Bounds on the magnetization curve of the spin-1/2 Heisenberg antiferromagnet on the square-kagome lattice, J = (1/3, 1)

Spins 1/2 sit on the infinite square-kagome lattice (corner-sharing triangles around squares and octagons). Its 2D cell has six sites (A1, A2, B1 to B4), and B2(0,1) is B2 shifted by (0,1) cells. Each cell's twelve bonds form two symmetry classes:
class 1, J₁ = 1/3: A1–B1, A1–B2(0,1), A1–B3, A1–B4(0,1), A2–B1(−1,0), A2–B2(−1,0), A2–B3, A2–B4 (making a connected net)
class 2, J₂ = 1: B1–B2, B1–B3, B2–B4, B3–B4 (making squares)
H = Σ J Sᵢ·Sⱼ − h Σ Sᶻᵢ counts each bond once, with ħ = 1. Bound the ground-state energy per site e at every h ≥ 0, and the field h* at which all spins become polarized.

Decimal bounds and ranges are rounded outwards (lower ends down, upper ends up), the cone's coefficient of sin²θ up and its highest h down. Nonzero gaps and the trial energy's size come from the rounded bounds.

Let c₁, c₂ be the mean of ⟨S·S⟩ over each class, and m that of ⟨Sᶻ⟩, which by site letter is m = (1/3)m(A) + (2/3)m(B). Then e = (4/9)c₁ + (2/3)c₂ − hm. A piece with total spin T has Tᶻ ≤ T, so any rising line under its levels, plotted against T, is an operator inequality in Tᶻ. Averaged over the piece's symmetry copies, it holds for these means in any state. S₁, S₂, … are a piece's spins as listed, and a sum of spins shares its letter with its quantum number.

The bond A1–B1 has levels −3/4, 1/4 at T = 0, 1, so c₁ ≥ max[−3/4, m(A) + m(B) − 3/4].
The bond B1–B2 likewise gives c₂ ≥ max[−3/4, 2m(B) − 3/4].
(a) On the triangle {A1, B1, B3}, T = S₁+S₂+S₃ gives S₁·S₂ + S₁·S₃ + S₂·S₃ = (1/2)T(T+1) − 9/8. Its lowest level for each T is −3/4, 3/4 at T = 1/2, 3/2, and Tᶻ averages to m(A) + 2m(B). So
  2c₁ + c₂ ≥ max[−3/4, (3/2)m(A) + 3m(B) − 3/2].
(b) On the square {B1, B4, B2, B3} (opposite corners first), K = S₁+S₂, L = S₃+S₄ and T = K+L give K·L = (1/2)T(T+1) − (1/2)L(L+1) − (1/2)K(K+1). Its lowest level for each T is −2, −1, 1 at T = 0, 1, 2, and Tᶻ averages to 4m(B). So
  4c₂ ≥ max[−2, 4m(B) − 2, 8m(B) − 3].

Minimizing e under these, with c₁ ≤ 1/4, c₂ ≤ 1/4, |m(A)| ≤ 1/2 and |m(B)| ≤ 1/2, gives a broken line:
h | optimal c₁, c₂ | optimal m(A), m(B) | e ≥
0 to 5/3 | −1/8, −1/2 | 1/2, 0 | −7/18 − (1/6)h
5/3 to 7/3 | 1/8, −1/4 | 1/2, 1/4 | −1/9 − (1/3)h
above 7/3 | 1/4, 1/4 | 1/2, 1/2 | 5/18 − (1/2)h
As e is concave in h, and its slope is at least −1/2, only the corners need proof, each by a positive combination of the inequalities:
  h = 0: e = (2/9)(2c₁ + c₂) + (4/9)c₂ ≥ −1/6 − 2/9 = −7/18
  h = 5/3: e = (2/9)(−m(A)) + (1/9)(4c₁ + 2c₂ − 3m(A) − 6m(B)) + (4/9)(c₂ − m(B)) ≥ −1/9 − 1/3 − 2/9 = −2/3
  h = 7/3: e = (4/9)(−m(A)) + (4/9)(c₂ − 2m(B)) + (1/9)(4c₁ + 2c₂ − 3m(A) − 6m(B)) ≥ −2/9 − 1/3 − 1/3 = −8/9

Trial states give upper bounds. In the cone state the spins have azimuth 0° at A1, 0° at A2, 100° at B1, 260° at B2, 260° at B3, 100° at B4 in every cell, and one polar angle θ. So e ≤ −0.1759 sin²θ + (5/18) cos²θ − (1/2)h cos θ, which is least at cos θ ≈ 0.5511 h, up to 1.
State 1 has each class-2 square at its lowest level with T = Tᶻ = 0, and the other spins up: c₁ = 0, c₂ = −1/2 and m = 1/6, so e ≤ −1/3 − (1/6)h.
State 2 has each class-2 square at its lowest level with T = Tᶻ = 1, shared equally by its sites, and the other spins up: c₁ = 1/8, c₂ = −1/4 and m = 1/3, so e ≤ −1/9 − (1/3)h.
State 3 has all spins up: c₁ = 1/4, c₂ = 1/4 and m = 1/2, so e ≤ 5/18 − (1/2)h.

The pieces are added one at a time below. Gaps are relative to 0.333, the size of the trial energy at h = 0. The last column is what the inequalities allow once e is at most the trial energy, before that is rounded.
h | e ≥ from bonds | with (a) | with (b) | e ≤ | gap | m over its saturated value
0 | −0.834 | −0.500 | −0.389 | −0.333 (state 1) | 17% | ≤ 0.40
0.5 | −0.834 | −0.584 | −0.473 | −0.416 (state 1) | 17% | 0.11 to 0.43
1 | −0.834 | −0.667 | −0.556 | −0.500 (state 1) | 17% | 0.22 to 0.50
1.5 | −0.862 | −0.750 | −0.639 | −0.611 (state 2) | 8.4% | 0.29 to 0.67
2 | −0.945 | −0.834 | −0.778 | −0.777 (state 2) | 0% (both are −7/9) | 2/3

For 5/3 < h < 7/3 the lower bound meets state 2, which proves a magnetization plateau at m = 1/3, or 2/3 of saturation. Above h = 7/3 the lower bound equals the polarized state's energy, so h* ≤ 7/3 < 2.334. The cone is lower than that state up to h = 1.814. Small tilts εu, with u = 0, 0, −1, 1, 1, −1 on A1, A2, B1, B2, B3, B4, do better. As Σ(uᵢ − uⱼ)² is 8 and 16 by class, they change a cell's energy by ε²/2 times hΣSᵢuᵢ² − ΣJSᵢSⱼ(uᵢ − uⱼ)² = 2h − 14/3, which is negative for h < 7/3. So h* = 7/3 exactly.